Quantum Max Cut on a bipartite graph with 7 vertices and 8 edges

On 7 qubits, hᵢⱼ = (1 − SWAPᵢⱼ)/2 projects on a singlet. Bound the top eigenvalue λ of Σ hᵢⱼ over the 8 edges 1–2, 2–3, 2–4, 2–6, 2–7, 4–5, 5–6, 5–7.

Bounds are rounded outwards (lower ones down, upper ones up). Percentages come from the printed bounds, and the share of λ that the cut achieves is rounded down.

Any state's score bounds λ from below. A maximum cut, {1,3,4,6,7} | {2,5}, takes every edge, and scores 8/2 as a product state. Singlets on the matching 2–7, 4–5 leave 1/4 on the other edges, and score 2 + 6/4 = 3.5.

From above, a star of d edges has Σh ≤ (d+1)/2, so the positive parts of 2⟨h⟩ − 1 form a fractional matching. Its dual, yᵢ + yⱼ ≥ 1 with y = 1 on {2,5} (0 elsewhere), gives λ ≤ (8 + 2)/2 = 5.

Squares of Hermitian operators are nonnegative, and expand by h² = h and {hᵢⱼ, hᵢₖ} = (hᵢⱼ + hᵢₖ − hⱼₖ)/2.
  (3 − (h₁₂ + h₂₃ + h₂₄ + h₂₆ + h₂₇))² = 9 − 3(h₁₂ + h₂₃ + h₂₄ + h₂₆ + h₂₇) − 0.5(h₁₃ + h₁₄ + h₁₆ + h₁₇ + h₃₄ + h₃₆ + h₃₇ + h₄₆ + h₄₇ + h₆₇), weight 2
  (2 − (h₄₅ + h₅₆ + h₅₇))² = 4 − 2(h₄₅ + h₅₆ + h₅₇) − 0.5(h₄₆ + h₄₇ + h₆₇), weight 3
The weighted sum is ≥ 0, with constant 2×9 + 3×4 = 30. Dropping non-edges, each coefficient of −h should reach 6:
  1–2, 2–3: 2×3 = 6
  2–4, 2–6, 2–7: 2×3 = 6
  4–5, 5–6, 5–7: 3×2 = 6
So λ ≤ 30/6 = 5.

Diagonalization certifies 4.95727 ≤ λ ≤ 4.95728. Measured from the lower end, the stars are 0.86% off and these squares 0.86%. At level k of a hierarchy, a semidefinite program finds the best sum of squares of degree-k polynomials in Paulis or swaps:
  Pauli level 1 (8 moments): λ ≤ 8.0001, 61% off
  swap level 1 (28 moments): λ ≤ 4.9599, 0.053% off
  Pauli level 2 (28 moments): λ ≤ 4.95794, 0.014% off
  swap level 2 (44 moments, 0.2 s): λ ≤ 4.95728, <0.001% off

Uncertified ⟨h⟩ at swap level 1 (in brackets, the top eigenstate), for one edge of each symmetry class: 0.60 (0.60) on 1–2, 0.59 (0.59) on 2–4, 0.66 (0.66) on 4–5.

Total spin 7/2 scores 0. For each lower total spin S, the top eigenvalue, and its bound from swap level 1 with ⟨hS²⟩ = S(S+1)⟨h⟩ imposed:
  S = 5/2, irrep [6,1], dimension 7 − 1 = 6: x/2 ≈ 3.137, where x³ − 11x² + 33x − 21 = 0; bound 3.137
  S = 3/2, irrep [5,2], dimension 21 − 7 = 14: x/2 ≈ 4.957, where x³ − 16x² + 68x − 76 = 0; bound 4.958
  S = 1/2, irrep [4,3], dimension 35 − 21 = 14: 4.5; bound 4.501
Only S = 3/2 has a bound reaching λ.

By the printed squares alone, the cut achieves 4/5 ≥ 80.0% of λ.